A Delsarte–Yudin test of an eigenspace embedding of the folded 9-cube as a ground state of 1/r⁴ on S⁸³

N = 256 classical particles lie on the unit sphere in ℝ⁸⁴, and r is the chord between two. The energy E sums 1/r⁴ over all 32640 pairs, and E₀ is its minimum. The candidate is the vertices of the folded 9-cube, which is distance-regular with intersection array {9, 8, 7, 6; 1, 2, 3, 4}, projected on the eigenspace −3 of its adjacency matrix and normalized.

Bounds are rounded outwards (lower ones down, upper ones up). Unlike other decimals, differences from a bound (also as percentages) use its printed value, and shares of the slack are rounded so that they add up.

A vertex has 9, 36, 84, 126 others at graph distances 1, 2, 3, 4. The eigenvalue equation for the inner products t_i at distance i reads 9t₁ = −3, 1 + 8t₂ = −3t₁, 2t₁ + 7t₃ = −3t₂, 3t₂ + 6t₄ = −3t₃, so they are −1/3, 0, 2/21, −1/21. Their squares sum to 64/21 over all vertices, which confirms the dimension 256/(64/21) = 84.

With t = x·y = 1 − r²/2, a pair has f(t) = 1/(2 − 2t)². The zonal polynomials of S⁸³ are P₁ = t, P₂ = (84t² − 1)/83, P₃ = (86t³ − 3t)/83, P₄ = (7568t⁴ − 516t² + 3)/7055, … Decimals are calculated from unrounded values, and then rounded.
t | partners n | f | P₂ | P₃ | P₄
−1/3 | 9 | 9/64 | 25/249 | −59/2241 | 3167/571455
−1/21 | 126 | 441/1936 | −17/1743 | 1237/768663 | 0.00026490
0 | 36 | 1/4 | −1/83 | 0 | 3/7055
2/21 | 84 | 441/1444 | −5/1743 | −1958/768663 | −0.00014992
So E/N = ½ Σ n f = 32.3104. The candidate's structure factors S_k = 1 + Σ n P_k are S₁ = 0, S₂ = 0, S₃ = 27520/36603, S₄ = 1.0860, so it's a 2-design. Any configuration's S_k are sums of squares, and for h = Σ c_k P_k,
2E/N = 256c₀ − h(1) + Σ n (f − h) + Σ_(k≥1) c_k S_k.
A bound needs h ≤ f and c₁, c₂, … ≥ 0.

Interpolating f at its own −1/3, −1/3, −1/21, −1/21, 0, 0, 2/21, 2/21 gives Newton coefficients 9/64, 27/128, 5103/15488, 297675/681472, 384993/681472, 472311/681472, 0.922556, 1.19267, and h = 0.259488 + 0.538078 P₁ + 0.834958 P₂ + 1.14267 P₃ + 1.42681 P₄ + 1.59168 P₅ + 1.44691 P₆ + 0.940542 P₇. It proves E₀/N ≥ 29.123, and misses the candidate by (c₃S₃ + c₄S₄ + c₅S₅ + c₆S₆ + c₇S₇)/2 ≈ 3.19.

In an ideal 3-design, the 255 partners would have Σt = −1, Σt² = 43/21, Σt³ = −1. Gauss quadrature puts them at the roots of 3591t² + 1743t − 22, that is at −0.4977, 0.0123, with weights 8.12, 246.88. Let h touch f nearby. The divided differences of f at −1/2, −1/2, 0, 0 are
order 0: 1/9, 1/9, 1/4, 1/4
order 1: 4/27, 5/18, 1/2
order 2: 7/27, 4/9
order 3: 10/27
Newton's products expand as
t + 1/2 = 1/2 + P₁
(t + 1/2)² = 11/42 + P₁ + (83/84) P₂
(t + 1/2)²t = 1/84 + (49/172) P₁ + (83/84) P₂ + (83/86) P₃
So h = 146/567 + (397/774) P₁ + (1411/2268) P₂ + (415/1161) P₃. The slack f − h = (1/27)(t + 1/2)²t²(13 − 10t)/(1 − t)² is nonnegative on [−1, 1). Hence E₀/N ≥ (256c₀ − h(1))/2 = (256 × 146/567 − 7/4)/2, and
32.084 ≤ E₀/N ≤ 32.311.

These bounds differ by 0.227, which is 29% of the 0.775 saved over random positions. Of the slack, 2.1% comes from t = −1/3, 5.9% from t = −1/21, 32.5% from t = 2/21 and 59.5% from S₃.

Lower degrees give 31.62 (degree 1, contacts at −0.004) and 31.94 (degree 2, contacts at −1, 0.004).